The 4fφ level of NC¹²⁺ at R = 3 bohr

An electron in ℝ³ has H = −½Δ − 7/r_A − 6/r_B in atomic units, with A and B fixed 3 apart. In ξ = (r_A+r_B)/3 and η = (r_B−r_A)/3, 4fφ has axial angular momentum m = 3, no node in ξ and no node in η. We enclose the 4fφ eigenvalue E.

Bounds are rounded outwards (lower ones down, upper ones up). Gaps and percentages come from the printed numbers, unless stated otherwise.

At R = 0 the level is the 4f state of charge 13, at −169/32. At large R, 4fφ becomes A's n = 4 parabolic state with n₁ = 0, n₂ = 0, at −49/32.

With E = −(2/9)p², 2r_Ar_B(H−E) splits into
X = −∂(ξ²−1)∂ + 9/(ξ²−1) + p²(ξ²−1) − 39ξ on ξ > 1 and Y = −∂(1−η²)∂ + 9/(1−η²) + p²(1−η²) − 3η on |η| < 1.
Let α be X's lowest eigenvalue, and β Y's lowest. Both grow with p, and they cancel at the p of 4fφ. So any p and λ with α ≥ λ ≥ −β prove E ≥ −(2/9)p², and the reverse inequalities prove the reverse.

For a lower bound take p = 3.95 and λ = −24.5, and put ν = 39/2p = 390/79 and x = 7.9(ξ−1). Expand in Laguerre functions, f = x^(3/2) e^(−x/2) Σ cₖLₖ⁽³⁾(x), whose squared norms go as the binomials C(k+3,3). X is the diagonal 15.8(k+2) − ν(ν−1) − 39, plus D†D with D = x d/dx + x/2 − 311/79, minus 35.55/(x+15.8). D†D is a sum of squares that link neighbouring k. The last term is −9/4 plus more squares, since f²x/(x+15.8) is the minimum of (f−d)² + xd²/15.8 over a second series d with coefficients dₖ. Dropping the squares that reach k ≥ 2 can only lower X + 24.5. It leaves a diagonal tail ≥ 27.0 and this form, exact in the proof and rounded here:
−4.584c₀² + 44.86c₁² + (2.437c₀ + 4c₁)² + 2.25(c₀ − d₀)² + 9(c₁ − d₁)² + 0.5696(d₀ − d₁)².
Gaussian elimination, here and below on the exact form, gives the pivots 2.82 (d₀), 1.81 (c₀), 9.34 (d₁), 12.7 (c₁). Each negative one counts an eigenvalue under λ, and with no negative pivot, α ≥ −24.5.

On series Σ (2l+1)uₗPₗ⁽³⁾(η) of associated Legendre functions, Y − 24.5 has the form Σ C(l+3,6)[(2l+1)(l²+l−27.5)uₗ² + 3(l+4)(uₗ−uₗ₊₁)² + 15.6025(l+4)(l+5)(uₗ−uₗ₊₂)²/(2l+3)]. Dropping the squares that reach l ≥ 7 leaves a tail ≥ 28.5 and this symmetric 4×4 band matrix:
l | diagonal | to l+1 | to l+2 | pivot
3 | 9.582 | −21 | −97.08 | 9.58
4 | 431.4 | −168 | −714.9 | 385
5 | 1791 | −756 | – | 431
6 | 17305 | – | – | 11020
With no negative pivot, β ≥ 24.5 and E ≥ −(2/9)(3.95)² ≥ −3.47.

For an upper bound keep every square, but set the coefficients with k ≥ 2 or l ≥ 7 to zero, which can only raise α and β. At p = 3.88, λ = −25 and ν = 975/194, X + 25 gives
−5.443c₀² + 40.31c₁² + (2.526c₀ + 4c₁)² + 4(1.526c₁)² + 2.25(c₀ − d₀)² + 9(c₁ − d₁)² + 0.5799(d₀ − d₁)² + 2.899d₁²,
which is about −2.1 at (d₀, c₀, d₁, c₁) = (10, 13, −1, −2), so α < −25. Y − 25 gives Σ C(l+3,6)[(2l+1)(l²+l−28)uₗ² + 3(l+4)(uₗ−uₗ₊₁)² + 15.0544(l+4)(l+5)(uₗ−uₗ₊₂)²/(2l+3)], which is about −124 at (u₃, u₄, u₅, u₆) = (28, 2, 1, 0). So β < 25 and E < −3.34.

Keeping N Laguerre and L Legendre terms, and tuning p, gives these bounds on E. The spreads are the distances between the two bounds on α, and on β, at the true p.
N | L | α spread | β spread | lower | upper | gap/(−E) | time
0 | 0 | – | – | −6.19 | none | – | 7 ms
2 | 2 | 0.2 | 13 | −5.32 | −3.33 | 59% | 7 ms
2 | 4 | 0.2 | 0.6 | −3.424 | −3.358 | 2.0% | 8 ms
3 | 6 | 0.0004 | 0.002 | −3.36241 | −3.36225 | 0.0048% | 8 ms
4 | 8 | 4×10⁻⁷ | 3×10⁻⁶ | −3.36226411 | −3.36226384 | 8.0×10⁻⁶% | 7 ms
The first row, with no squares, solves 8p + 19.5/p − 380.25/p² = 32.25. With long cuts but one whole group of squares omitted, the bound is −5.31 without p²(1−η²) (58% too low), −3.71 without D†D (10% too low), −3.59 without 3(1−η) (6.8% too low) and −3.407 without the differences of the dₖ (1.3% too low).

Uncertified, the eigenfunctions of X and Y for 4fφ have ⟨ξ⟩ = 1.682, ⟨ξ²⟩ = 2.937, ⟨η⟩ = 0.159 and ⟨η²⟩ = 0.166. So ⟨1/r_A⟩ = (2/3)(1.682 + 0.159)/(2.937 − 0.166) = 0.443, ⟨1/r_B⟩ = (2/3)(1.682 − 0.159)/(2.937 − 0.166) = 0.366. Their unrounded values give ⟨−½Δ⟩ = 1.94 and, by the virial theorem, dE/dR = 0.47.

Changing the number of η nodes from 0, cuts that reach a gap of 0.01% before rounding give:
level | ξ, η nodes | p | N | L | E
4fφ | 0, 0 | 3.9 | 3 | 6 | [−3.3625, −3.3622]
5gφ | 0, 1 | 3.6 | 4 | 6 | [−2.9038, −2.9035]
6hφ | 0, 2 | 3.2 | 4 | 7 | [−2.3075, −2.3073]
7iφ | 0, 3 | 2.8 | 5 | 8 | [−1.7669, −1.7668]
8kφ | 0, 4 | 2.5 | 5 | 9 | [−1.3567, −1.3565]